Barta's bound for the XXZ model on a 10-site fragment of the face-centred cubic lattice

For 10 spins 1/2, H = Σ (−SᵢˣSⱼˣ − SᵢʸSⱼʸ + SᵢᶻSⱼᶻ) over 18 bonds: 1–2, 1–5, 2–3, 2–5, 2–6, 2–7, 3–4, 3–6, 3–7, 3–8, 4–8, 5–6, 5–9, 6–7, 6–9, 7–8, 7–10, 8–10. Bound the lowest energy E with total Sᶻ = 0, and the step from E to the lowest energy with Sᶻ = 1.

Bounds are rounded outwards (lower ones down, upper ones up) unless marked “about”. Errors and the step's range come from the printed bounds.

Every exchange element is −1/2, though the graph has odd loops, so E ≥ min Hψ/ψ for any ψ > 0 on the 252 configurations with 5 spins down. If a counts antiparallel bonds, ψ = 1 has Hψ/ψ = 4.5 − a. As a is at most 12 and averages 18×2×5×5/(10×9) = 10, −7.5 ≤ E ≤ −5.500.

Take ψ = tᵃ with t = 1.29. Exchanging an antiparallel bond's spins adds −½t^(the change in a) to the diagonal energy. The worst configuration at each a:
a | configurations | down spins of the worst | Hψ/ψ
12 | 54 | {1,3,7,8,9} | −1.5 − ½(8 + 4t⁻¹) ≥ −7.051
11 | 64 | {2,4,5,6,7} | −1 − ½(4t + 5 + t⁻² + t⁻³) ≥ −6.614
10 | 40 | {1,2,3,5,8} | −0.5 − ½(3t² + t + 3 + 2t⁻¹ + t⁻²) ≥ −6.217
9 | 40 | {2…6} | −½(t³ + 4t² + 2t + 2) ≥ −6.692
8 | 36 | {1,2,3,6,7} | 0.5 − ½(6t³ + t + 1) ≥ −7.086
7 | 16 | {1,2,3,5,6} | 1 − ½(t⁴ + t³ + 2t² + 2t + 1) ≥ −4.913
4 | 2 | {1,2,5,6,9} | 2.5 − ½(4t⁴) ≥ −3.039
So E ≥ −7.086. Raising t worsens the row a = 8, and lowering it a = 12. Numerically, those values of a hold 3.0% and 47% of the true state's weight.

For comparison, H is half the sum of the stars of 2, 4 and 5 bonds around every site, with the minima −(2 + 2)/4, −(4 + 2)/4 and −(5 + 2)/4, so E ≥ ½(−4×1 − 2×1.5 − 4×1.75) = −7.

The eigenvector certifies −6.22429 ≤ E ≤ −6.22428. Barta's and Rayleigh's bounds, each optimized, with parameters counted after symmetry and errors relative to that upper end:
  tᵃ (1 parameter): −7.053 (13%) and −6.169 (0.89%)
  a factor per bond (5 parameters): −6.400 (2.8%) and −6.205 (0.31%)
  + pairs at distance 2 (8 parameters): −6.321 (1.6%) and −6.2230 (0.021%)
  + all pairs (9 parameters): −6.299 (1.2%) and −6.2232 (0.017%)
Rayleigh's best t is about 1.333, and at its unrounded value Barta's bound is about −7.8.

With 4 spins down, such functions give [−6.064, −5.9576]. So by them alone the step lies between −6.064 + 6.2232 = 0.1592 and −5.9576 + 6.299 = 0.3414. That sector's eigenvector certifies [−5.95924, −5.95923], and the two eigenvectors narrow the difference to [0.26504, 0.26506].